Weighted Anderson clusters for the spin-(½, 1, 1) Heisenberg diamond chain with bonds between its nodes

Each cell n ∈ ℤ has spins aₙ, bₙ and cₙ of lengths ½, 1 and 1 (ħ = 1), and

H = Σₙ [aₙ·bₙ + aₙ·cₙ + bₙ·aₙ₊₁ + cₙ·aₙ₊₁ + 2 bₙ·cₙ + aₙ·aₙ₊₁].

Bound the ground-state energy per cell, e, by sharing each coupling among its copies in a finite cluster, equally and then optimally.

Gaps come from the printed, rounded bounds.

If the translates of K add up to H, then e is at least K's lowest level. All bounds are verified and rounded outwards. On the consecutive sites a₁, b₁, c₁, a₂, b₂ (written a₁…b₂), equal shares give

K = (1/2) (a₁·b₁ + a₂·b₂) + a₁·c₁ + b₁·a₂ + c₁·a₂ + 2 b₁·c₁ + a₁·a₂.

The sectors of K begin at −4.343 for total spin 0 (4 multiplets), −4.9835 for 1 (9), −3.593 for 2 (8), −0.656 for 3 (4) and 4.25 for 4 (1). So e ≥ −4.984.

The lowest multiplet has ⟨a₁·b₁⟩ = 0.32 and ⟨a₂·b₂⟩ = −0.55. To first order, moving part of a positive coupling to a copy with a higher mean raises the level. Optimizing and rounding gives

K = a₁·b₁ + a₁·c₁ + b₁·a₂ + c₁·a₂ + 2 b₁·c₁ + a₁·a₂.

The sectors of K begin at −3.75 for total spin 0, −4.75 for 1, −3.75 for 2, −0.75 for 3 and 4.25 for 4. So e ≥ −4.75. These shares leave b₂ out altogether.

Matrix-product states of bond dimension χ give e ≤ −3.777 (χ = 2), −4.281 (χ = 4), −4.431 (χ = 8), −4.442 (χ = 16) and −4.443 (χ = 32 to 48). For 9 of the 16 clusters tried, picked by their results, the table has the lower bound with equal shares, that level's total spin, and the bound with optimized shares. A gap is the distance to −4.443 as a fraction of |e| ≈ 4.443.

cluster | spins | states | equal shares | total spin | gap | optimized | gap | time
a₁…a₂ | 4 | 36 | −4.75 | 0 | 6.9% | −4.75 | 6.9% | 0.01 s
a₁…b₂ | 5 | 108 | −4.984 | 1 | 12% | −4.75 | 6.9% | 0.02 s
a₁…c₂ | 6 | 324 | −4.75 | 0 | 6.9% | −4.75 | 6.9% | 0.02 s
a₁…a₃ | 7 | 648 | −4.5 | ½ | 1.3% | −4.5 | 1.3% | 0.02 s
b₁…b₃ | 7 | 972 | −5.053 | 1 | 14% | −4.75001 | 6.9% | 0.1 s
c₁…c₃ | 7 | 972 | −5.053 | 1 | 14% | −4.75001 | 6.9% | 0.1 s
a₁…b₃ | 8 | 1944 | −4.810 | ½ | 8.3% | −4.50001 | 1.3% | 0.2 s
a₁…c₃ | 9 | 5832 | −4.50001 | ½ | 1.3% | −4.50001 | 1.3% | 0.07 s
a₁…a₄ | 10 | 11664 | −4.539 | 0 | 2.2% | −4.50001 | 1.3% | 0.2 s

So −4.5 ≤ e ≤ −4.443. The lower bound comes from the row a₁…a₃, whose shares are listed below. The cluster b₁…b₃, which cuts a₁·b₁, a₁·c₁, a₁·a₂ on the left and a₃·c₃, b₃·a₄, b₃·c₃, a₃·a₄ on the right, leaves an optimized gap of 0.30701, which is 5.4 times the 0.057 of a₁…a₃, which cuts b₀·a₁, c₀·a₁, a₀·a₁ on the left and a₃·b₃, a₃·c₃, a₃·a₄ on the right. On a₁…b₃ optimizing gains 0.30999. With the rest kept equal, reweighting aₙ·bₙ, aₙ·cₙ, bₙ·aₙ₊₁, cₙ·aₙ₊₁ and aₙ·aₙ₊₁ alone recovers over 99.9% of the unrounded gain; bₙ·cₙ alone, 0.7% (separate gains need not add up).

On a₁…a₃, the rounded shares below, listed from left to right, prove e ≥ −4.5. At the optimum, some state of the lowest level gives all copies of a term one mean. The means are uncertified.

term | copies' means at equal shares | new shares | common mean at the optimum | trial state
aₙ·bₙ | 0.00, 0.00 | 0.5, 0.5 | 0.000 | 0.000
aₙ·cₙ | 0.00, 0.00 | 0.5, 0.5 | 0.000 | 0.000
bₙ·aₙ₊₁ | 0.00, 0.00 | 0.5, 0.5 | 0.000 | 0.000
cₙ·aₙ₊₁ | 0.00, 0.00 | 0.5, 0.5 | 0.000 | 0.000
bₙ·cₙ | −2.00, −2.00 | 1, 1 | −2.000 | −2.000
aₙ·aₙ₊₁ | −0.50, −0.50 | 0.5, 0.5 | −0.500 | −0.443

With coupling J on aₙ·bₙ, aₙ·cₙ, bₙ·aₙ₊₁, cₙ·aₙ₊₁ and aₙ·aₙ₊₁, the cluster a₁…b₂ has these rounded best shares. The upper bounds use χ ≤ 16.

J | equal-share bound | shares of aₙ·bₙ | e ≥ | e ≤
0.25 | −4.227 | 0.25, 0 | −4.1875 | −4.110
0.5 | −4.465 | 0.5, 0 | −4.375 | −4.221
1.5 | −5.586 | 1.5, 0 | −5.125 | −4.663
2 | −6.281 | 2, 0 | −5.5 | −4.884